Closing an energy window from both sides: 7 electrons in 6 orbitals of the radical [N]=C=CN with its N1–C2 bond stretched to 1.75 Å

The radical C₂H₃N₂ (SMILES [N]=C=CN, with its heavy atoms numbered from the left), with its N1–C2 bond stretched from 1.16 to 1.75 Å. We keep 7 electrons in 6 atom-centred combinations of ROHF/6-31G orbitals of the doublet, and freeze the other 22. They are 1 = p(N1→C2), 2 = sp(C2→N1), 3 = s(N1), 4 = p(N1), 5 = p(C2), 6 = p′(N1).

H = Σ h_pq E_pq + ½ Σ (pq|rs)(E_pq E_rs − δ_qr E_ps), where E_pq = a_p†a_q + b_p†b_q, and a and b annihilate up and down electrons. Our bounds are for this finite model, defined by these rounded integrals, with h_pq = h_qp, (pq|rs) = (qp|rs) = (rs|pq) and all others zero. All energies are in millihartree.
h11 = −3736, h22 = −2858, h33 = −3953, h44 = −3479, h55 = −2248, h66 = −3485, h12 = −172, h13 = −242, h14 = −1, h15 = 3, h23 = −147, h35 = 1, h45 = −15
(11|11) = 788, (11|22) = 405, (11|33) = 677, (11|44) = 645, (11|55) = 314, (11|66) = 646, (22|22) = 736, (22|33) = 327, (22|44) = 343, (22|55) = 591, (22|66) = 340, (33|33) = 703, (33|44) = 650, (33|55) = 265, (33|66) = 651, (44|44) = 668, (44|55) = 281, (44|66) = 601, (55|55) = 607, (55|66) = 276, (66|66) = 670
(12|12) = 9, (13|13) = 119, (14|14) = 42, (15|15) = 2, (16|16) = 42, (23|23) = 4, (24|24) = 2, (25|25) = 94, (26|26) = 2, (34|34) = 130, (35|35) = 1, (36|36) = 130, (45|45) = 4, (46|46) = 33
(11|12) = −24, (11|13) = 60, (11|15) = −1, (11|23) = 10, (11|24) = 1, (11|25) = −1, (11|45) = −12, (22|12) = 8, (22|13) = 68, (22|23) = −22, (22|24) = 1, (22|25) = −1, (22|45) = −11, (33|12) = −29, (33|13) = −31, (33|23) = 17, (33|34) = −1, (33|45) = −15, (44|12) = −21, (44|13) = 21, (44|23) = 10, (44|45) = −13, (55|12) = 4, (55|13) = 45, (55|23) = −22, (55|25) = 1, (55|45) = −16, (66|12) = −22, (66|13) = 21, (66|23) = 10, (66|45) = −12
(12|13) = 11, (12|45) = 3, (13|23) = −12, (13|45) = 3, (14|15) = 1, (14|25) = 11, (14|34) = 24, (15|24) = 1, (15|25) = 6, (15|34) = 5, (16|26) = −1, (16|36) = 24, (23|45) = 1, (24|25) = 3, (24|34) = 4, (25|34) = 15, (25|35) = −6, (26|36) = 4, (34|35) = −5, (46|56) = −1

We want a narrow window on the energy E of the lowest doublet. Is the lower bound or the trial state more at fault? The variational 2-RDM (two-electron reduced density matrix) lower bound, or bootstrap, is a semidefinite program. Its unknowns are the one- and two-body moments (expectation values), and it minimizes ⟨H⟩ under conditions that the true state meets. The moments that it finds, the minimizer, need not be those of any state. They can be taken real, and averaged over spin rotations and the changes of orbitals' signs that leave H unchanged. For an open shell, averaging over rotations makes the program smaller but the bound weaker. We start with the sum rules ⟨N⟩ = 7, ⟨E_pq N⟩ = 7⟨E_pq⟩ and ⟨S²⟩ = ¾, and with ⟨O†O⟩ ≥ 0 for every O that removes two electrons (the P condition), adds two (Q) or moves one (G). At each step we try further conditions, going on to larger ones, up to a limit, if none gains much. We shortlist them by their results, and from that list keep the cheapest that gains at least two thirds as much as the best. We then try some larger trial states, and take the smallest that would gain more than that condition did. As if full CI were out of reach, we allow at most 178 coefficients.

For orbital 1, say, α1 = a1†a1, β1 = b1†b1, α1′ = 1 − α1, n1 = E11, q1 = n1 − 1, S1 is its spin, and z1 and s1 project on zero and single occupation. A configuration lists the number of electrons in each orbital. The upper bound comes from a cheap configuration-interaction (CI) trial state, here CI with a fixed number of electrons in each group of orbitals (2 in {1,2}, 3 in {3,6}, 2 in {4,5}), at −14428.049. Its main configurations, with their weights rounded down, are 112111 43.7%, 022201 15.0%, 112201 14.9%, 022111 12.5%, 202111 9.4%, 112021 1.6%. We pair the orbitals whose charges are most anticorrelated in the minimizer, and later add configurations in order of their gains in perturbation theory. Numbers are computed in floating point unless they are called proved. Proved bounds are rounded outwards. Unproved energies and gains can be off by 1 in their last digit, as we round them so that they add up. Working uses the printed numbers, an expectation value given without working uses the unrounded moments, and a 0 may be a small number rounded.

Step 1. P, Q and G give −14456.997, which leaves a gap of 28.948. We show a few of the moments, rounded, in units of 10⁻⁴. We mostly pick ones that differ a lot from the trial state's, or that a test below depends on.
moment | meaning | trial state | minimizer
S1·S2 | spin correlation of p(N1→C2) and sp(C2→N1) | −4353 | −4510
S1·S6 | spin correlation of p(N1→C2) and p′(N1) | 550 | 895
S2·S4 | spin correlation of sp(C2→N1) and p(N1) | −680 | −800
S4·S6 | spin correlation of p(N1) and p′(N1) | 1089 | 1486
S5·S6 | spin correlation of p(C2) and p′(N1) | −1400 | −1960
E23 | an electron from s(N1) to sp(C2→N1) | 0 | 516
E13² | a pair from s(N1) to p(N1→C2) | 0 | −685
Against the trial state, the minimizer changes the terms of H that move no electrons by −12.98. Among the others, it saves most on moving an electron from s(N1) to sp(C2→N1) (−16.73), then a pair from s(N1) to p(N1→C2) (−8.15), then a pair from sp(C2→N1) to p(C2) (−5.62).

Erdahl's T1 condition is ⟨O†O + OO†⟩ ≥ 0 for any sum O of products of three annihilators. The three-body terms cancel. T2 is like T1, but for products of a creator followed by two annihilators. The negative eigenvalues of the whole T1 matrix, over spin orbitals, add up to −3172 in those units, with most weight on products of the orbitals 126 (14%), 125 (10%), 456 (9%) and 246 (8%). Those of T2 add up to −14927, led by 4†12 (4%), 2†12 (4%), 1†12 (4%) and 4†15 (3%).

To find the numbered tests, we scan thousands of simple inequalities at the minimizer, and pick a few that it breaks, favouring short ones with a large estimated gain.

(1) W = 8 S1·S2 + 3 S2·S4 vanishes unless sp(C2→N1) has an unpaired electron. If only orbital 1 has one too, W ≥ −6, and if only 4 has, W ≥ −9/4. If both have, W is 11/4 in the quartet and −25/4 or ¾ in the doublets. So W ≥ −(25/4) s2.
⟨(25/4) s2 + 8 S1·S2 + 3 S2·S4⟩ = (25/4)(6067) + 8(−4510) + 3(−800) ≈ −561, which is impossible. The trial state gives 861. Mixing in 561/1422 ≈ 39% of the trial state would repair it, so alone it can close at most that much of the gap.

(2) This tests the spins and occupations of p(N1→C2), sp(C2→N1) and p′(N1) with the T1 operators u = a1a2b6, v = b1a2a6 and w = a1b2a6, writing (u,v) for ⟨u†v + vu†⟩.
(u,u) = ⟨α1α2β6 + α1′α2′β6′⟩ = ⟨1 − α1 − α2 − β6 + α1α2 + α1β6 + α2β6⟩ = 10000 − 4240 − 5808 − 5078 + 68 + 1864 + 3186 = −8, which is already impossible
(v,v) = ⟨β1α2α6 + β1′α2′α6′⟩ = ⟨1 − β1 − α2 − α6 + β1α2 + β1α6 + α2α6⟩ = 10000 − 4240 − 5808 − 5078 + 3074 + 1864 + 2690 = 2502
(w,w) = ⟨α1β2α6 + α1′β2′α6′⟩ = ⟨1 − α1 − β2 − α6 + α1β2 + α1α6 + β2α6⟩ = 10000 − 4240 − 5808 − 5078 + 3074 + 2460 + 3186 = 3594
(u,v) = ⟨−a1†b6†b1a6⟩ = 597
(u,w) = ⟨−a2†b6†b2a6⟩ = −496
(v,w) = ⟨−a1†b2†b1a2⟩ = −3007
For O = 3u − 2v − w, (O,O) = 9(−8) + 4(2502) + 3594 − 12(597) − 6(−496) + 4(−3007) = −2686, which is impossible. The trial state gives 845.

Braces limit O to some orbitals. Three sets in braces give the orbitals for each of O's three factors. Doublet or quartet limits O to that spin. We can ask that a few orbitals have a positive reduced density matrix, with only the electron numbers and spins that the other orbitals can complete. Its higher moments are new unknowns, shared with any other condition on those orbitals.
A condition's cost is its number of Lagrange multipliers: one for an equation or inequality, and r(r + 1)/2 for each spin block with r rows, which makes 2034 for P, Q and G. Its least eigenvalue is that of its matrix at the current minimizer, in the moments' units, with a row for each distinct product of operators. Its gain is the rise in the bound when we add it and solve again. A density matrix has a row for each allowed state. Higher moments are chosen to make the least eigenvalue as large as possible, even where kept conditions share them.
To search for good orbitals for a type of condition, we estimate the gains of many choices, solve with up to three of the most promising, and list the best. Other candidates may just take the orbitals of a numbered test. In all we solve with 10 conditions, and list 6.
condition | cost | least eigenvalue | gain
(1) alone | 1 | – | 0.305
quartet T2 on {1,2} | 3 | 25 | 0.000
T2 on {4,6}†{1}{2} | 13 | −198 | 0.991
T1 on {1,2,6} | 37 | −202 | 1.372
T2 on {1,2} | 39 | 25 | 0.000
density matrix of {1,2,6} | 104 | −22 | 1.923
We keep T1 on {1,2,6}, and the gap falls to 27.576.

We can also lower the upper bound. The trial state has 34 coefficients, one for each spin-adapted configuration, and we try some with more.
trial state | coefficients | fall in energy
the same CI with 121111, 220201 and 220111 added | 42 | 7.795
the same CI with 121111, 220201, 220111, 002221, 222001, 211201, 121021 and 110221 added | 50 | 10.871
CI with at most one singly occupied orbital | 60 | −296.485
We move to the same CI with 121111, 220201 and 220111 added, at −14435.844, and the gap falls to 19.781.

Step 2.
moment | meaning | trial state | minimizer
s6 | p′(N1) singly occupied | 10000 | 9856
q2q5 | excess electrons in sp(C2→N1) times excess electrons in p(C2) | −1438 | −1651
S1·S2 | spin correlation of p(N1→C2) and sp(C2→N1) | −4359 | −4465
S4·S6 | spin correlation of p(N1) and p′(N1) | 1102 | 1437
E52² | a pair from sp(C2→N1) to p(C2) | 0 | −583

The negative eigenvalues of T1 add up to −2651, led by 456 (16%), 246 (11%), 125 (8%) and 124 (6%). Those of T2 add up to −13103, led by 2†12 (4%), 1†12 (4%), 4†12 (4%) and 5†12 (3%).

(3) Let T = S1 + S2, the spin of p(N1→C2) and sp(C2→N1), and R = S − T. They must couple to spin ½, so T·S = ½(S² + T² − R²) is 0 if T² = 0, and otherwise has these ranges: T² = ¾, −¼ to ¾; T² = 2, −½ to 1. So T² + 3 T·S ≥ 0.
⟨T²⟩ = ⟨¾ s1 + ¾ s2 + 2 S1·S2⟩ = ¾(6061) + ¾(6038) + 2(−4465) ≈ 144
⟨T·R⟩ = ⟨S1·S3 + S1·S4 + S1·S5 + S1·S6 + S2·S3 + S2·S4 + S2·S5 + S2·S6⟩ = −35 + 653 + (−789) + 696 + (−14) + (−806) + 651 + (−797) = −441
With T·S = T² + T·R, ⟨T² + 3 T·S⟩ = ⟨4 T² + 3 T·R⟩ = 4(144) + 3(−441) = −747, which is impossible. The trial state gives 510. So alone it can close at most 747/1257 ≈ 59% of the gap.

(4) X = α1 + α2 + α5 − α3′ − 1 takes integer values, so X(X − 1) ≥ 0.
⟨½X(X − 1)⟩ = ⟨1 − α1 − α2 + 2 α3′ − α5 + α1α2 − α1α3′ + α1α5 − α2α3′ + α2α5 − α3′α5⟩ = 10000 − 4235 − 5817 + 2(93) − 3621 + 73 − 84 + 1565 − 76 + 2023 − 37 = −23, which is impossible. The trial state gives 17. So alone it can close at most 23/40 ≈ 58% of the gap.

We solve with 13 conditions, and list 7.
condition | cost | least eigenvalue | gain
(3) alone | 1 | – | 0.620
(4) alone | 1 | – | 0.099
(3) for every choice of orbitals | 15 | – | 0.620
T2 on {3,4} | 39 | −4.8 | 0.005
quartet T2 on {1,2,4} | 45 | −73 | 0.525
density matrix of {1,2,6} | 104 | −3.8 | 0.551
T2 on {1,2}†{6}{1,2,3,4,5} | 265 | −206 | 2.215
We keep T2 on {1,2}†{6}{1,2,3,4,5}, and the gap falls to 17.566.

trial state | coefficients | fall in energy
the same CI with 002221, 211201 and 222001 added | 46 | 2.445
the same CI with 002221, 211201, 222001, 121021, 211111, 110221, 211021 and 121201 added | 59 | 3.888
We move to the same CI with 002221, 211201 and 222001 added, at −14438.289, and the gap falls to 15.121.

Step 3.
moment | meaning | trial state | minimizer
z3 | s(N1) empty | 23 | 61
S1·S5 | spin correlation of p(N1→C2) and p(C2) | −701 | −870
S3·S4 | spin correlation of s(N1) and p(N1) | −2 | 24
S5·S6 | spin correlation of p(C2) and p′(N1) | −1358 | −1615
E23 | an electron from s(N1) to sp(C2→N1) | 326 | 526
Against the trial state, the minimizer changes the terms of H that move no electrons by −10.19. Among the others, it saves most on moving an electron from s(N1) to sp(C2→N1) (−5.42), then a pair from s(N1) to p(N1→C2) (−2.38), then a pair from sp(C2→N1) to p(C2) (−1.84).

The negative eigenvalues of T1 add up to −1932, led by 125 (16%), 155 (9%), 124 (9%) and 244 (7%). Those of T2 add up to −9489, led by 2†12 (4%), 4†12 (4%), 1†12 (3%) and 5†12 (3%).

(5) The spin of p(N1) can couple to s(N1) only while that holds one electron, and S3·S4 is −¾ in a singlet and ¼ in a triplet. So S3·S4 ≤ ¼ s3.
⟨¼ s3 − S3·S4⟩ = ¼(54) − 24 = −10.5, which is impossible. The trial state gives 10.8.

(6) X = α1 + α2 + α5 − 1 takes integer values, so X(X − 1) ≥ 0.
⟨½X(X − 1)⟩ = ⟨1 − α1 − α2 − α5 + α1α2 + α1α5 + α2α5⟩ = 10000 − 4244 − 5838 − 3601 + 102 + 1527 + 2037 = −17, which is impossible. The trial state gives 27.4.

We solve with 12 conditions, and list 6.
condition | cost | least eigenvalue | gain
(3) alone | 1 | – | 0.124
(5) for every choice of orbitals | 30 | – | 0.050
T2 on {3,4} | 39 | −5.6 | 0.009
density matrix of {1,2,5} | 104 | −6.2 | 2.161
T1 on {1,2,4,5} | 220 | −158 | 3.123
quartet T2 on {1,2,4,5} | 300 | −113 | 1.771
We keep the density matrix of {1,2,5}, and the gap falls to 12.960.

trial state | coefficients | fall in energy
the same CI with 121021, 211111 and 110221 added | 55 | 0.956
the same CI with 121021, 211111, 110221, 211021, 011221, 101221, 121201 and 220021 added | 64 | 1.891
The condition gained more, so the trial state stays.

Step 4.
moment | meaning | trial state | minimizer
q6 | excess electrons in p′(N1) | 0 | 140
s6 | p′(N1) singly occupied | 10000 | 9854
S4·S5 | spin correlation of p(N1) and p(C2) | −4405 | −4648
S4·S6 | spin correlation of p(N1) and p′(N1) | 1059 | 1179
E23 | an electron from s(N1) to sp(C2→N1) | 326 | 587

The negative eigenvalues of T1 add up to −1517, led by 155 (8%), 456 (8%), 126 (6%) and 445 (6%). Those of T2 add up to −8028, led by 4†15 (4%), 5†45 (4%), 4†45 (3%) and 5†24 (3%).

(7) This tests the amplitude for moving two electrons from p(N1→C2) and sp(C2→N1) to p(N1) and p(C2) with the T1 operators u = a4a5b6, v = a1a2b6 and w = b4a5a6.
(u,u) = ⟨α4α5β6 + α4′α5′β6′⟩ = ⟨1 − α4 − α5 − β6 + α4α5 + α4β6 + α5β6⟩ = 234
(v,v) = ⟨α1α2β6 + α1′α2′β6′⟩ = ⟨1 − α1 − α2 − β6 + α1α2 + α1β6 + α2β6⟩ = 86
(w,w) = ⟨β4α5α6 + β4′α5′α6′⟩ = ⟨1 − β4 − α5 − α6 + β4α5 + β4α6 + α5α6⟩ = 2376
(u,v) = ⟨a4†a5†a2a1⟩ = −60
(u,w) = ⟨−a4†b6†b4a6⟩ = 786
(v,w) = 0
For O = 6u + 3v − 2w, (O,O) = 36(234) + 9(86) + 4(2376) + 36(−60) − 24(786) − 12(0) = −2322, which is impossible. The trial state gives 770.

We solve with 12 conditions, and list 6.
condition | cost | least eigenvalue | gain
(7) with any coefficients | 6 | −48 | 0.276
T2 on {1,2,3,6}†{4,5}{4,5} | 146 | −92 | 0.795
T1 on {1,2,4,5} | 220 | −108 | 1.435
quartet T2 on {1,2,4,5} | 300 | −55 | 0.745
T2 on {1,2,3} | 423 | −24 | 0.333
T1 on {1,2,5}{1,4,5}{1,3,4,5,6} | 1171 | −128 | 3.462
We keep T1 on {1,2,5}{1,4,5}{1,3,4,5,6}, and the gap falls to 9.498.

trial state | coefficients | fall in energy
the same CI with 121021, 211111 and 110221 added | 55 | 0.956
the same CI with 121021, 211111, 110221, 211021, 011221, 101221, 121201 and 220021 added | 64 | 1.891
The condition gained more, so the trial state stays.

Step 5.
moment | meaning | trial state | minimizer
s6 | p′(N1) singly occupied | 10000 | 9885
z3 | s(N1) empty | 23 | 67
S2·S6 | spin correlation of sp(C2→N1) and p′(N1) | −595 | −751
S3·S6 | spin correlation of s(N1) and p′(N1) | 1 | 41
E23 | an electron from s(N1) to sp(C2→N1) | 326 | 588
Against the trial state, the minimizer changes the terms of H that move no electrons by +0.92. Among the others, it saves most on moving an electron from s(N1) to sp(C2→N1) (−6.97), then a pair from s(N1) to p(N1→C2) (−2.58).

The negative eigenvalues of T1 add up to −556, led by 122 (10%), 126 (8%), 124 (8%) and 112 (6%). Those of T2 add up to −3508, led by 1†12 (5%), 2†12 (4%), 3†36 (3%) and 3†13 (3%).

(8) The spin of p′(N1) can couple to s(N1) only while that holds one electron. So S3·S6 ≤ ¼ s3.
⟨¼ s3 − S3·S6⟩ = ¼(75) − 41 = −22.25, which is impossible. The trial state gives 7.9.

T2′ extends T2 by letting each of its two squares add its own single annihilators, on any of the same orbitals, to O. Three-positivity is ⟨O†O⟩ ≥ 0 for every O with terms of degree one and three, with the three-body moments as new unknowns.
We solve with 19 conditions, and list 9. From a long list like this one we also drop some at random, but never the best of all.
condition | cost | least eigenvalue | gain
density matrix of {3,6} | 15 | −11 | 0.166
(8) for every choice of orbitals | 30 | – | 0.166
T1 on {1,2,4,5} | 220 | −39 | 0.287
quartet T2 on {1,2,3,6} | 300 | −23 | 0.259
three-positivity on {1,2,3} | 1094 | −24 | 0.852
density matrices of {1,2,3,6} and {1,2,4,5} | 1692 | −2.2 | 3.897
T2′ on {1,2,4,5}†{1,2,5}{1,2,4,5} | 2646 | −68 | 0.920
all of T1 | 2695 | −55 | 2.243
T2 on {1,2,3,4,5}†{1,2,4,5}{1,2,4,5} | 3705 | −72 | 0.864
We keep the density matrices of {1,2,3,6} and {1,2,4,5}, and the gap falls to 5.601.

trial state | coefficients | fall in energy
the same CI with 121021, 211111 and 110221 added | 55 | 0.956
the same CI with 121021, 211111, 110221, 211021, 011221, 101221, 121201 and 220021 added | 64 | 1.891
The condition gained more, so the trial state stays.

We stop here, at our limit of five steps.

These five additions cost 3269. Leaving out each addition in turn would lose 0.000, 0.000, 0.000, 1.175 and 3.897. So T2 on {1,2}†{6}{1,2,3,4,5}, for one, could now be dropped. For comparison, with the last trial state, P, Q and G would leave 7.773 with all of T1 at a cost of 2695, or 3.544 with all of T2′ at a cost of 30201.

For the member of the multiplet with Sz = S, which S₊ annihilates, instead of the average over rotations, P, Q and G alone would cost 5772 and leave an energy gap of 10.839.

For the conditions that we kept, the Lagrange multipliers write H as a constant plus terms with nonnegative expectation values (a sum-of-squares certificate, too long to print). Rounding them and the trial state, checking in exact arithmetic and rounding the result outwards proves −14443.891 ≤ E ≤ −14438.288.
Evaluating the certificate in the trial state shows where the remaining gap is, rounded so as to add up: 0.350 in P, 0.760 in Q, 1.637 in G, 0.046 in the density matrix of {1,2,5}, 0.899 in T1 on {1,2,5}{1,4,5}{1,3,4,5,6} and 1.909 in the density matrices of {1,2,3,6} and {1,2,4,5}. The other conditions have under 0.001 each. Full CI, which is affordable here, gives −14440.377, so 2.088 of the gap is the trial state's own error.